# A lower bound from separate bonds, with squares for the couplings between them: 6 electrons in 6 orbitals of acrylamide with its C2–C3 bond stretched to 2.30 Å

Acrylamide (C₃H₅NO, SMILES C=CC(N)=O, with its heavy atoms numbered from the left), with its C2–C3 bond stretched from 1.49 to 2.30 Å. Bond lengths in Å: C1–C2 1.32; C3–O 1.21. We keep 6 electrons in 6 atom-centred combinations of RHF/6-31G orbitals, and freeze the other 32. They are 1 = p(C3), 2 = p(O), 3 = sp(C2→C3), 4 = sp(C3→C2), 5 = p(C1), 6 = p(C2). Only the Coulomb integrals (pp|qq) and the larger exchange integrals (pq|pq) are kept, and the mean field of the others is included in h. Off-diagonal elements of h that are smaller than 20 millihartree are dropped.

H = Σ h_pq E_pq + ½ Σ (pq|rs) (E_pq E_rs − δ_qr E_ps), where E_pq = a†_p↑ a_q↑ + a†_p↓ a_q↓. It is defined by these rounded integrals, in units of 10 millihartree, with h_pq = h_qp and (pq|rs) = (qp|rs) = (rs|pq). Any others are zero.
h11 = −183, h22 = −197, h33 = −203, h44 = −209, h55 = −147, h66 = −183, h12 = −18, h16 = −3, h34 = −18, h56 = −15
(11|11) = 61, (11|22) = 36, (11|33) = 26, (11|44) = 55, (11|55) = 16, (11|66) = 22, (22|22) = 80, (22|33) = 21, (22|44) = 33, (22|55) = 14, (22|66) = 16, (33|33) = 61, (33|44) = 34, (33|55) = 30, (33|66) = 53, (44|44) = 69, (44|55) = 19, (44|66) = 27, (55|55) = 61, (55|66) = 33, (66|66) = 61
(14|14) = 6, (36|36) = 4

Proved bounds are rounded outwards, the gaps between them come from the printed numbers, and a number after “at most” is rounded up. Means, estimates and other approximate numbers below are rounded one at a time, so a list of them can miss its exact total in the last digit, and one that shows as zero may just be small. The bounds and gains that are used to compare choices come from unrounded coefficients, so a proof with rounded ones can differ from them. Choices that are combined are tuned again together, so their gains do not simply add.

The aim is to bound the lowest energy E of 6 electrons from below, while solving nothing larger than two orbitals. Write E12 for E_pq with p = 1 and q = 2, n1 = E11, T12 = E12 + E21, d1 = n1 (n1 − 1)/2 for double occupation, and |X|² = X†X.

An exchange integral K = (pq|pq) contributes −½ K n_p n_q − 2K S_p·S_q + K P_pq to H, where S_p is the spin in orbital p and P_pq = (E_pq² + E_qp²)/2 moves a pair. Between fragments, count its first term as part of the Coulomb repulsion.

## Choosing the fragments

Keep together pairs of orbitals that form bonds in the Hartree–Fock state, and give each fragment the number of electrons that it has there, rounded:
A: orbitals 1 and 2, joined by h12 = −18, with two electrons
B: orbitals 3 and 4, joined by h34 = −18, with two electrons
C: orbitals 5 and 6, joined by h56 = −15, with two electrons
Solving each bond in the mean field of the rest gives occupations near m = (0.6, 1.4, 0.9, 1.1, 1, 1). The potential that these put on each orbital from the other fragments is (118.6, 85.2, 126, 123.4, 77.1, 111.2). Measure each fragment's excess of electrons Q, and each bond's dipole D, from them:
QA = n1 + n2 − 2, QB = n3 + n4 − 2, QC = n5 + n6 − 2
DA = (n1 − n2)/2 + 0.4, DB = (n3 − n4)/2 + 0.1, DC = (n5 − n6)/2

Then, with the mean field's double counting as the constant,
H = −313.94 + HA + HB + HC + W − 3 T16 − 12 S1·S4 + 6 P14 − 8 S3·S6 + 4 P36
HA = −64.4 n1 − 111.8 n2 + 61 d1 + 80 d2 + 36 n1 n2 − 18 T12
HB = −77 n3 − 85.6 n4 + 61 d3 + 69 d4 + 34 n3 n4 − 18 T34
HC = −69.9 n5 − 71.8 n6 + 61 d5 + 61 d6 + 33 n5 n6 − 15 T56
W = 33 QA QB + 17 QA QC − 19 QA DB − 4 QA DC + 31.75 QB QC + 12 QB DA − 14.5 QB DC + 4 QC DA + 17.5 QC DB − 14 DA DB − 4 DA DC − 13 DB DC

## A trial state

Each bond's lowest singlet comes from a 3 × 3 matrix. With the electrons created in the order of their orbitals, up before down, the fragments' states are close to
φA = 13|20⟩ + 38|↑↓⟩ − 38|↓↑⟩ + 50|02⟩, with ⟨HA⟩ ≈ −170.55 and ⟨DA²⟩ ≈ 0.30
φB = 30|20⟩ + 50|↑↓⟩ − 50|↓↑⟩ + 36|02⟩, with ⟨HB⟩ ≈ −152.41 and ⟨DB²⟩ ≈ 0.30
φC = 31|20⟩ + 50|↑↓⟩ − 50|↓↑⟩ + 33|02⟩, with ⟨HC⟩ ≈ −127.83 and ⟨DC²⟩ ≈ 0.29
From the unrounded means, their product Φ has an energy of about −764.70. Mixing in a little of what the couplings do to it, in amounts that are tuned numerically with the whole of H, gives
ψ = (1 + 0.11 DA DB + 0.04 DA DC + 0.11 DB DC + 0.04 E16 + 0.02 E61) Φ
and summing exactly over its determinants shows that E ≤ −765.17.

## A first bound

Each T lies between −2 and 2, so the hops between fragments contribute at least −6. Each P_pq − 2 S_p·S_q is at least −1, as its two parts act on different occupations, so the exchange contributes at least −10. W has only cross terms, and since 2xy ≥ −x² − y², it becomes a sum of squares once enough of each Q² and D² is added. What is added is subtracted from that fragment's Hamiltonian. The amounts are tuned numerically. A Q² costs nothing so long as the fragment still prefers its own number of electrons, but a D² costs its mean value, so the tuning keeps those small.

Completing squares exactly, with the last Q eliminated, confirms that
W + 29.6 QA² + 28.6 QB² + 28.8 QC² + 11.2 DA² + 21.5 DB² + 10.8 DC² ≥ 0.
Subtract from each fragment's Hamiltonian all the terms that were added for it to complete squares, and also μQ, with μ = −7, which changes nothing as the Q add up to zero. Its lowest levels with each number of electrons, rounded down, are then these.

| fragment | 0 | 1 | 2 | 3 | 4 |
| --- | --- | --- | --- | --- | --- |
| A | −134.20 | −155.63 | −174.13 | −169.45 | −173.60 |
| B | −128.62 | −140.62 | −160.38 | −156.19 | −159.82 |
| C | −129.20 | −124.39 | −131.35 | −125.09 | −130.60 |

Adding the lowest of each gives E ≥ −313.94 − 6 − 10 − 174.13 − 160.38 − 131.35 = −795.8.

The lower bound is at most 30.63 below the upper bound. Evaluating each nonnegative part in ψ shows where that slack lies.

| part | slack |
| --- | --- |
| the bound on the hops | 5.79 |
| the bound on the exchange | 10.00 |
| the quadratic form | 12.63 |
| fragment A, above its lowest level | 0.24 |
| fragment B, above its lowest level | 1.52 |
| fragment C, above its lowest level | 0.44 |
| rounding of the total and of the rows above | 0.01 |

## What to improve

The couplings lower the energy from Φ to ψ by only about 0.47, as they act at second order, while this bound pays for them at first order. The cure is to use squares whose large part gives zero on Φ.

For the hops, it may help to use each bond's bonding and antibonding orbitals, which are nearly full and nearly empty unless the bond is stretched. Name them after the bond, with a star for antibonding. Before normalizing, simple ones are
A = (3, 4) and A* = (4, −3) on orbitals 1 and 2, with ⟨nA*⟩ ≈ 0.06 in φA
B = (1, 1) and B* = (1, −1) on orbitals 3 and 4, with ⟨nB*⟩ ≈ 0.08 in φB
C = (1, 1) and C* = (1, −1) on orbitals 5 and 6, with ⟨nC*⟩ ≈ 0.09 in φC
Between the normalized orbitals, the hops are
−(9/√50) T(A, C) + (9/√50) T(A, C*) − (12/√50) T(A*, C) + (12/√50) T(A*, C*)

With the best coefficients, better squares would gain this much (computed, not proved).

| better squares for | gain |
| --- | --- |
| the hops as they stand | 3.86 |
| the hops in terms of bonding and antibonding orbitals | 3.95 |
| the exchange | 6.93 |
| the dipoles | 12.92 |

Combined with the exchange and the dipoles, the two ways of treating the hops would gain about 25.17 and 24.90 in all, when tuned together. Treat the hops as they stand, the exchange and the dipoles.

Besides rounding, two things can make a proof fall short: its tuning leaves safety margins, and it doesn't split a coupling between two fragments if either unrounded part would be under a fifth of it.

## Squares for the charge transfer

Let [Q > 0] and [Q < 0] project on too many and too few electrons in the fragment of orbital p. Removing an electron from p either starts from Q > 0 or ends at Q < 0, so, summing over spin,
|α a_p [Q > 0] + τ a_q|²/α + |α′ a_p† [Q < 0] − τ a_q†|²/α′ = τ T_pq + α n_p [Q > 0] + (τ²/α) n_q + α′ (2 − n_p) [Q < 0] + (τ²/α′)(2 − n_q).
The terms with α and α′ act only on ionized fragments, whose levels have room to come down. A hop's coefficient can be split into a part τ for each of its ends, to use the room in both fragments. With tuned values, and rounding up,
−2 T16 + 7.4 n1 [QA > 0] + 0.55 n6 + 9.3(2 − n1) [QA < 0] + 0.44(2 − n6) ≥ 0
−T16 + 5.8 n6 [QC > 0] + 0.18 n1 + 4.6(2 − n6) [QC < 0] + 0.22(2 − n1) ≥ 0

## Squares for the exchange

The spin S_p of one orbital in a bond turns the bond's singlet into its triplet. So does the anti-Hermitian spin current S_pq − S_qp, where S_pq = ½ a_p† σ a_q with σ the Pauli matrices. A combination Y of the two annihilates the singlet if, apart from its sign, the current's coefficient is the covalent amplitude divided by the sum of the ionic ones. Rounding that gives
Y1 = S1 − 0.6(S12 − S21)
Y3 = S3 − 0.76(S34 − S43)
Y4 = S4 + 0.76(S34 − S43)
Y6 = S6 + 0.78(S56 − S65)

For a spin S_r in another fragment, summing over components, |α Y_p + ½ τ S_r|²/α = τ S_p·S_r + α |Y_p|² + (τ²/4α) S_r², and α can grow until an excited level of p's fragment comes down to its ground state. With tuned values, and rounding up,
−9 S1·S4 + 16|Y1|² + 1.27 S4² ≥ 0
−3 S1·S4 + 4.4|Y4|² + 0.52 S1² ≥ 0
−4 S3·S6 + 7.1|Y3|² + 0.57 S6² ≥ 0
−4 S3·S6 + 7.3|Y6|² + 0.55 S3² ≥ 0

Removing a pair from orbital p, with b_p = a_p↓ a_p↑, either starts from Q > 0 in its fragment or ends at Q < −1. With brackets for the projectors on these, and e_p = 1 − n_p + d_p for an empty orbital, the squares |α b_p [Q > 0] + τ b_q|²/α + |α′ b_p† [Q < −1] + τ b_q†|²/α′ give, after rounding up,
3 P14 + 9.2 d1 [QA > 0] + 0.98 d4 + 41 e1 [QA < −1] + 0.22 e4 ≥ 0
3 P14 + 11 d4 [QB > 0] + 0.82 d1 + 29 e4 [QB < −1] + 0.32 e1 ≥ 0
2 P36 + 9.9 d3 [QB > 0] + 0.41 d6 + 10 e3 [QB < −1] + 0.4 e6 ≥ 0
2 P36 + 11 d6 [QC > 0] + 0.37 d3 + 16 e6 [QC < −1] + 0.25 e3 ≥ 0

## Squares for the dispersion

Give half of each product of two dipoles to each of its bonds. The terms of W with a dipole are then Σ D V, where the fields are
VA = 12 QB + 4 QC − 7 DB − 2 DC
VB = −19 QA + 17.5 QC − 7 DA − 6.5 DC
VC = −4 QA − 14.5 QB − 2 DA − 6.5 DB
D doesn't vanish on a bond's state φ, but the anti-Hermitian current E_pq − E_qp excites φ in nearly the same way. So R = D + y (E_pq − E_qp) nearly annihilates it, when y minimizes the length of Rφ:
RA = DA − 0.34(E12 − E21), with ⟨|RA|²⟩ ≈ 0.016 in φA
RB = DB − 0.33(E34 − E43), with ⟨|RB|²⟩ ≈ 0.003 in φB
RC = DC − 0.32(E56 − E65), with ⟨|RC|²⟩ ≈ 0.000 in φC
The current drops out of the cross term of the square w |R + V/2w|² = w |R|² + D V + V²/4w, because it commutes with V. That replaces D V by −V²/4w, a polarization energy, and subtracts w |R|² from the bond's Hamiltonian. So w can grow until that brings one of the bond's other levels down to φ. Tuning all the coefficients together gives w = 21.9 for A, w = 30.6 for B and w = 22.7 for C. What is left of W is its terms with two Q, which we call W′.

## The improved bound

Completing squares exactly, with the last Q eliminated, confirms that
W′ − VA²/87.6 − VB²/122.4 − VC²/90.8 + 20 QA² + 21.5 QB² + 18.8 QC² + 2.2 DA² + 1.6 DB² + 1.9 DC² ≥ 0.
Subtract from each fragment's Hamiltonian all the terms that were added for it to complete squares, and also μQ, with μ = −13, which changes nothing as the Q add up to zero. Its lowest levels with each number of electrons, rounded down, are then these.

| fragment | 0 | 1 | 2 | 3 | 4 |
| --- | --- | --- | --- | --- | --- |
| A | −170.22 | −171.69 | −172.42 | −172.16 | −150.44 |
| B | −151.80 | −139.11 | −154.46 | −154.10 | −141.78 |
| C | −127.68 | −129.21 | −129.91 | −129.07 | −102.71 |

Adding the lowest of each gives E ≥ −313.94 − 172.42 − 154.46 − 129.91 = −770.73.

The lower bound is at most 5.56 below the upper bound. Evaluating each nonnegative part in ψ shows where that slack lies.

| part | slack |
| --- | --- |
| the squares for T16 | 1.22 |
| the squares for S1·S4 | 0.88 |
| the squares for P14 | 0.38 |
| the squares for S3·S6 | 0.59 |
| the squares for P36 | 0.21 |
| the square with RA | 0.42 |
| the square with RB | 0.15 |
| the square with RC | 0.07 |
| the quadratic form | 1.14 |
| fragment A, above its lowest level | 0.09 |
| fragment B, above its lowest level | 0.27 |
| fragment C, above its lowest level | 0.13 |
| rounding of the total and of the rows above | 0.01 |

## Result

So −770.73 ≤ E ≤ −765.17 is proved for this Hamiltonian. The window is 5.56 wide (about 56 millihartree). Diagonalizing in floating point gives E ≈ −765.58, which isn't part of the proof.